The vorticity at which a superconducting ring nucleates in a non-uniform field

The linearized Ginzburg–Landau operator H = (−i∇ − A)² − 6r² acts on the continuum ring 1/2 < r < 1, with ∂ψ/∂r = 0 at r = 1/2 and ∂ψ/∂r = 0 at r = 1. The field is B = 6 − 8r², in the hole too, so A_φ = 3r − 2r³. Which angular factor e^(imφ) has the lowest level E, and what is E?

Bounds are rounded outwards (lower ones down, upper ones up). Gaps come from the printed numbers.

The enclosed flux is Φ = 3r² − 2r⁴ quanta, and sector m has the potential (m − Φ)²/r² − 6r². Since 0.625 ≤ Φ ≤ 1.125, any m < 0 or m > 2 has a higher potential everywhere than the nearer of those two, and can't be lowest. Put r = 1/2 + ½x and call the radial function f(x). For f > 0 obeying the boundary conditions, a sector's lowest level lies within the range of Hf/f (Barta). When its numerator and denominator are expanded in x^j(1 − x)^(n − j), with n the larger degree, Hf/f is a weighted mean of the ratios of their coefficients. Numerical solutions suggest separating the sectors at −2.8.

m = 1: Hf = [−(64 + 128x + 64x²)f″ − (64 + 64x)f′ − (15 + 144x + 80x² + 72x³ + 82x⁴ + 16x⁵ − 16x⁶ − 8x⁷ − x⁸)f]/(16 + 32x + 16x²), with f′(1) = 0 and f′(0) = 0.
  f = 7 + 3x² − 2x³, f′ = 6x − 6x²,
  Hf/f = (−489 − 1392x + 547x² + 246x³ − 526x⁴ − 168x⁵ + 10x⁶ + 172x⁷ + 87x⁸ − 8x⁹ − 13x¹⁰ − 2x¹¹)/(112 + 224x + 160x² + 64x³ − 16x⁴ − 32x⁵).
The ratios are −489/112 ≈ −4.37, −6771/1456 ≈ −4.65, −40268/8560 ≈ −4.70, −138156/30064 ≈ −4.60, −307276/70096 ≈ −4.38, −469252/113872 ≈ −4.12, −506048/131408 ≈ −3.85, −388256/107600 ≈ −3.61, −208896/61184 ≈ −3.41, −75136/22976 ≈ −3.27, −16128/5120 ≈ −3.15, −1536/512 ≈ −3.00, all below −2.8.

m = 0: Hf = [−(64 + 64x)f″ − 64f′ + (1 − 17x − 63x² − 73x³ − 25x⁴ + 9x⁵ + 7x⁶ + x⁷)f]/(16 + 16x).
  f = 9 + 3x² − 2x³, f′ = 6x − 6x²,
  Hf/f = (−375 − 153x + 588x² − 710x³ − 380x⁴ − 12x⁵ + 134x⁶ + 86x⁷ + 3x⁸ − 11x⁹ − 2x¹⁰)/(144 + 144x + 48x² + 16x³ − 32x⁴).
The ratios are −375/144 ≈ −2.60, −3903/1584 ≈ −2.46, −17664/7824 ≈ −2.26, −46514/22864 ≈ −2.03, −80488/43760 ≈ −1.84, −98052/57264 ≈ −1.71, −87344/51824 ≈ −1.69, −56872/31984 ≈ −1.78, −25584/12864 ≈ −1.99, −6944/3040 ≈ −2.28, −832/320 ≈ −2.60, all above −2.8.

m = 2: Hf = [−(64 + 128x + 64x²)f″ − (64 + 64x)f′ + (97 − 272x − 80x² − 8x³ − 66x⁴ − 16x⁵ + 16x⁶ + 8x⁷ + x⁸)f]/(16 + 32x + 16x²).
  f = 5 + 3x² − 2x³, f′ = 6x − 6x²,
  Hf/f = (101 − 1744x + 1043x² + 102x³ − 26x⁴ + 56x⁵ − 102x⁶ + 124x⁷ + 85x⁸ − 8x⁹ − 13x¹⁰ − 2x¹¹)/(80 + 160x + 128x² + 64x³ − 16x⁴ − 32x⁵).
The ratios are 101/80 ≈ 1.26, −633/1040 ≈ −0.61, −10842/6128 ≈ −1.77, −52326/21616 ≈ −2.42, −137612/50704 ≈ −2.71, −229236/82960 ≈ −2.76, −256008/96464 ≈ −2.65, −194808/79568 ≈ −2.45, −99520/45536 ≈ −2.19, −32256/17184 ≈ −1.88, −5760/3840 ≈ −1.50, −384/384 ≈ −1.00, all above −2.8.

So the ground state has m = 1. Polynomials fitted to flatten Hf/f about the numerical energies, checked exactly, for it and for m = 0, which lies about 1.64 higher:
degree | E ≥ | E ≤ | m = 0 level ≥ | ≤ | E's gap/splitting | seconds
3 | −3.92 | −3.45 | −2.67 | −1.80 | 0.29 | 0.01
4 | −3.91 | −3.55 | −2.16 | −2.04 | 0.22 | 0.02
6 | −3.750 | −3.734 | −2.1026 | −2.0970 | 0.0098 | 0.02
8 | −3.74286 | −3.74187 | −2.09995 | −2.09978 | 6.0e-4 | 0.03
11 | −3.7423777 | −3.7423690 | −2.09986037 | −2.09985965 | 5.3e-6 | 0.04

The candidate sectors' lowest levels are about −2.100 (m = 0), −3.742 (m = 1) and −1.826 (m = 2).

The lowest sector as B is scaled:
factor | m | lower | upper
0.3 | 0 | −3.6378 | −3.6377
0.55 | 1 | −3.3733 | −3.3732
0.85 | 1 | −3.6951 | −3.6950
1 | 1 | −3.7424 | −3.7423
1.1 | 1 | −3.7319 | −3.7318
So E is lower at factor 0.85 than at 0.55, although the field is stronger.